The best shape of cluster for the t–J–V model on the two-leg ladder with flux π at n = 5/8

Spin-½ electrons move on an infinite one-dimensional lattice with sites A and B in each cell, and the operators c are projected so that no site is doubly occupied. Each cell's bonds, with the far end's cell offset in brackets, are of two types:
  α: A–A(1), with t = 1, V = 0.5, J = 0.3; B–B(1), with t = −1, V = 0.5, J = 0.3
  β (rungs): A–B, with t = 0.5, V = 0.25, J = 0.07
Each site has three bonds.

  H = Σ_bonds [−t T_ij + V n_i n_j + J(S_i·S_j − (1/4) n_i n_j)],

with T_ij = Σ_σ (c†_iσ c_jσ + h.c.), n_i = n_i↑ + n_i↓ and S_i the spin at i. There are n = 5/8 electrons per site, or 5/4 per cell, and e is the ground-state energy per site.

Which of these clusters of five sites gives the highest lower bound on e? Sites are named by position, so B1 is site B of cell 1.
  (a) A0 B0 A1 A2 B2
  (b) A0 B0 A1 A2 A3
  (c) A0 A1 B1 A2 A3
  (d) A0 A1 B1 B2 B3
  (e) A0 B0 A1 B1 A2

Bounds are rounded outwards (lower ones down, upper ones up). Gaps come from the printed numbers.

Averaging a ground state over the lattice's symmetries keeps its energy and gives equivalent terms equal means. All sites are equivalent. Symmetries may change signs of c, so within a type a hopping on a bond of opposite t counts with a minus sign. So if a cluster operator h has the same total coefficient, for each type of term, as one cell of H − μ Σ n_i, then 2e − 1.25μ = ⟨h⟩, which is at least the lowest level λ of h over all sectors of particle number and Sᶻ. Each bound has its own best μ, and a cluster's means refer to a mixture of the lowest states of h with the right density. A cell has two α bonds and one β bond, so with the sites numbered as listed, equal weights are:
cluster | bonds | shape | weight of a bond (α, β) | of a site
(a) | α 13 34, β 12 45 | path | 1, 1/2 | 2/5
(b) | α 13 34 45, β 12 | path | 2/3, 1 | 2/5
(c) | α 12 24 45, β 23 | tree | 2/3, 1 | 2/5
(d) | α 12 34 45, β 23 | path | 2/3, 1 | 2/5
(e) | α 13 24 35, β 12 34 | 4-ring, one dangling site | 2/3, 1/2 | 2/5

Upper bounds come from trial states. Uncorrelated sites, filled at random, have energy 433/2048. A Fermi sea with one fixed spin direction on each site (a net spin of 0.31 per site) gives e ≤ −0.4160. Matrix-product states of bond dimension 16, 40 and 100 give e ≤ −0.4665, −0.4798 and −0.4839. A gap is the distance from a lower bound to −0.4839, relative to the energy 433/2048 + 0.4839 ≈ 0.6953 gained over the uncorrelated sites.

Each bound is at its best μ. N lists the particle numbers in one optimal mixture, with uncertified probabilities.
cluster | equal weights | optimized weights | gap | N | seconds
(a) | −0.7606 | −0.6849 | 29% | 3 (0.875), 4 (0.125) | <0.1
(b) | −0.7229 | −0.6720 | 27% | 3 (0.875), 4 (0.125) | 0.1
(c) | −0.7108 | −0.6157 | 19% | 3 (0.875), 4 (0.125) | 0.1
(d) | −0.7377 | −0.6865 | 29% | 3 (0.867), 4 (0.129), others (0.004) | 0.1
(e) | −0.7160 | −0.6284 | 21% | 2 (0.04), 3 (0.80), 4 (0.16) | 0.2

Cluster (c) is best either way. More bonds do not settle it: (e) has 5, against 4 in (c). Reweighting helps (c) most, by 0.0951.

The weights of (d), at μ = 1.5, round to
  h = −0.01 T_12 + 1.2 T_34 + 0.79 T_45 − 0.5 T_23 + 0.24 S_1·S_2 + 0.31 S_3·S_4 + 0.05 S_4·S_5 + 0.07 S_2·S_3 + 0.21 n_1 n_2 + 0.36 n_3 n_4 + 0.28 n_4 n_5 + 0.2325 n_2 n_3 − 0.05 n_1 − 0.36 n_2 − 0.9 n_3 − 1.28 n_4 − 0.41 n_5.
With 0, 1, 2, … electrons the lowest levels are about 0.00, −2.53, −3.244, −3.248, −3.248, −2.33. The proved minimum gives e ≥ [−3.2485 + 1.5 × 1.25]/2 ≥ −0.6868. A separate certificate, not shown, has less rounded coefficients, and its own minimum over all particle numbers gives −0.6865.

The weights of (e), at μ = 0.91, round to
  h = −0.8 T_13 + 0.18 T_24 − 1.02 T_35 − 0.16 T_12 − 0.34 T_34 + 0.26 S_1·S_3 + 0.53 S_2·S_4 − 0.19 S_3·S_5 + 0.19 S_1·S_2 − 0.12 S_3·S_4 + 0.84 n_1 n_3 + 0.04 n_2 n_4 − 0.03 n_3 n_5 − 0.1575 n_1 n_2 + 0.39 n_3 n_4 − 0.33 n_1 + 0.25 n_2 − 1.54 n_3 − 0.1 n_4 − 0.1 n_5.
The levels are about 0.00, −2.365, −2.395, −2.396, −2.394, −1.35. The proved minimum gives e ≥ [−2.3956 + 0.91 × 1.25]/2 ≥ −0.6291. A separate certificate with less rounded coefficients gives −0.6284.

For (c), at μ = 1.61, h is the sum over rows of the coefficient times the average of the operators.
operators | equal share | mean at equal shares (uncertified) | optimized coefficient, rounded
T_ij on α bonds, total −2:
  T_12 | 1/3 | 0.70 | −0.55
  T_24 | 1/3 | 0.44 | −1.12
  T_45 | 1/3 | 0.81 | −0.33
S_i·S_j on α bonds, total 0.6:
  S_1·S_2 | 1/3 | −0.12 | −0.03
  S_2·S_4 | 1/3 | −0.03 | 0.4
  S_4·S_5 | 1/3 | −0.07 | 0.23
n_i n_j on α bonds, total 0.85:
  n_1 n_2 | 1/3 | 0.20 | 0.53
  n_2 n_4 | 1/3 | 0.17 | −0.05
  n_4 n_5 | 1/3 | 0.14 | 0.37
n_i, total −3.22:
  n_1 | 1/5 | 0.73 | −0.57
  n_2 | 1/5 | 0.44 | −1.34
  n_3 | 1/5 | 0.83 | −0.31
  n_4 | 1/5 | 0.51 | −0.65
  n_5 | 1/5 | 0.61 | −0.35
The terms that leave no choice add −0.5 T_23 + 0.07 S_2·S_3 + 0.2325 n_2 n_3.
The levels are about 0.00, −2.38, −3.11, −3.244, −3.245, −2.49. The proved minimum gives e ≥ [−3.2446 + 1.61 × 1.25]/2 ≥ −0.6161. A separate certificate with less rounded coefficients gives −0.6157. Equal weights let ⟨n_3⟩ exceed ⟨n_2⟩ by 0.39, and the optimum brings both to about 0.63.

The gap 0.1318 of (c) splits among the terms of H by the difference of their uncertified means (each T as on the first bond of its type):
term | coefficient per site | mean in the bound | in the best trial state | part of the gap
T_ij on α bonds | −1 | 0.604 | 0.553 | 0.051
T_ij on β bonds | −0.25 | 0.552 | 0.281 | 0.068
S_i·S_j on α bonds | 0.3 | −0.119 | −0.118 | 0.0003
n_i n_j on α bonds | 0.425 | 0.305 | 0.309 | 0.002
S_i·S_j on β bonds | 0.035 | −0.166 | 0.013 | 0.006
n_i n_j on β bonds | 93/800 | 0.326 | 0.367 | 0.005

Two shapes can share H, each adding its own λ. Pairing (c) with (e) gives −0.6040, and pairing it with (a), (b) or (d) gains nothing at this precision.

Result: −0.6040 ≤ e ≤ −0.4839, a gap of 17%. The lower bound comes from pairing (c) with (e), by a separate certificate that is not shown. The best mean-field energy found, −0.4160, is too high by 0.0679 to 0.1880.

With J and V tripled, the optimized bounds become (a) −0.4964, (b) −0.4681, (c) −0.3764, (d) −0.4931 and (e) −0.4191, so the lead is unchanged.